The transverse-field Ising model on a 7-site fragment of the face-centred cubic lattice, at Γ = 3

With Pauli matrices on 7 sites, H = C − Γ Σ Xᵢ and C = Σ J ZᵢZⱼ over 13 bonds:
J = 1 on 1–2, 2–3, 2–4, 2–5, 2–6, 3–4, 3–5, 3–7, 4–6, 4–7, 5–6, 5–7, 6–7
Bound the lowest energy E₀.

Bounds are rounded outwards (lower ones down, upper ones up), and the values g(b) are rounded down before they are summed. Errors come from the printed bounds.

C is least, −5, in 18 configurations, such as {1,3,4,5,6} down, which frustrates 3–4, 3–5, 4–6, 5–6. So −5 − 7×3 = −26 ≤ E₀ ≤ −21, the energy with every X = 1. Give each site half of its bonds' energy, of size at most ½Σ|J|. Xᵢ anticommutes with that, so E₀ ≥ −√(3² + 0.5²) − 5×√(3² + 2²) − √(3² + 2.5²) ≥ −24.975. That ignores frustration. Sharing out only 0.6C, and bounding the rest by C's minimum, E₀ ≥ −0.4×5 − √(3² + 0.3²) − 5×√(3² + 1.2²) − √(3² + 1.5²) ≥ −24.525.

No off-diagonal element is positive, so E₀ ≥ min Hψ/ψ over configurations, for any ψ > 0 (Barta). Take ψ = r^(C/2) with r = 0.87. If flipping site i raises C by 2bᵢ, then Hψ/ψ = Σ g(bᵢ) with g(b) = −b/2 − 3×0.87ᵇ, which is at least −3.996 at b = 5, −3.719 at 4, −3.476 at 3, −3.271 at 2, −3.11 at 1, −3 at 0, −2.949 at −1, −2.964 at −2, −3.056 at −3, −3.237 at −4, −3.52 at −5. The worst configuration at each value of C:
C | configurations | down spins of the worst | Hψ/ψ
−5 | 18 | {1,3,4,5,6} | g(5) + g(4) + g(1) + 4g(0) ≥ −22.825
−3 | 18 | {4,5} | 2g(4) + 3g(0) + 2g(−1) ≥ −22.336
−1 | 32 | {2,3} | g(3) + g(2) + g(1) + 2g(0) + 2g(−2) ≥ −21.785
1 | 32 | {1…5} | 2g(2) + 2g(0) + g(−1) + g(−2) + g(−3) ≥ −21.511
3 | 12 | {2} | g(5) + g(1) + 4g(−2) + g(−4) ≥ −22.199
5 | 12 | {1…6} | g(4) + g(−1) + 4g(−2) + g(−5) ≥ −22.044
11 | 2 | {1} | g(1) + g(−3) + 5g(−4) ≥ −22.351
13 | 2 | {} | g(−1) + 5g(−4) + g(−5) ≥ −22.654
So Barta's bound is E₀ ≥ −22.825.

The eigenvector certifies −21.88325 ≤ E₀ ≤ −21.88324. It has mean X ≈ 0.96, and weight ≈ 0.28 on the 18 minima of C. Optimized Barta and Rayleigh bounds, with sizes counted after symmetry, and errors from that upper end relative to the 0.88324 that it gains below −21:
  log ψ ∝ C (1 parameter): −22.806 (104%) and −21.867 (1.8%)
  a weight per bond (4 parameters): −22.612 (83%) and −21.868 (1.7%)
  + ZᵢZⱼ at distance 2 (7 parameters): −21.955 (8.1%) and −21.88302 (0.025%)
  + all ZᵢZⱼ (8 parameters): −21.935 (5.9%) and −21.88313 (0.012%)
  + any function of each bᵢ (15 parameters): −21.8897 (0.73%) and −21.88324 (<0.01%)
Minimizing ⟨H⟩ subject only to ⟨O†O⟩ ≥ 0 needs no enumeration. It gives −21.911 (3.1%; 28 moments) with O spanned by 1 and single Paulis, −21.911 (3.1%; 49 moments) with bond ZZ too and −21.88330 (<0.01%; 191 moments, 0.2 s) with all bond strings.

The two simple lower bounds at other fields, each retuned, with wC shared out among the sites and the rest bounded by C's minimum:
Γ | w | anticommutation ≥ | r | Barta ≥ | E₀ ≤
0.25 | 0.05 | −6.63 | 0.55 | −6.18 | −5.73
1 | 0.2 | −11.51 | 0.735 | −10.25 | −9.14
10 | 1 | −71.32 | 0.9535 | −70.69 | −70.29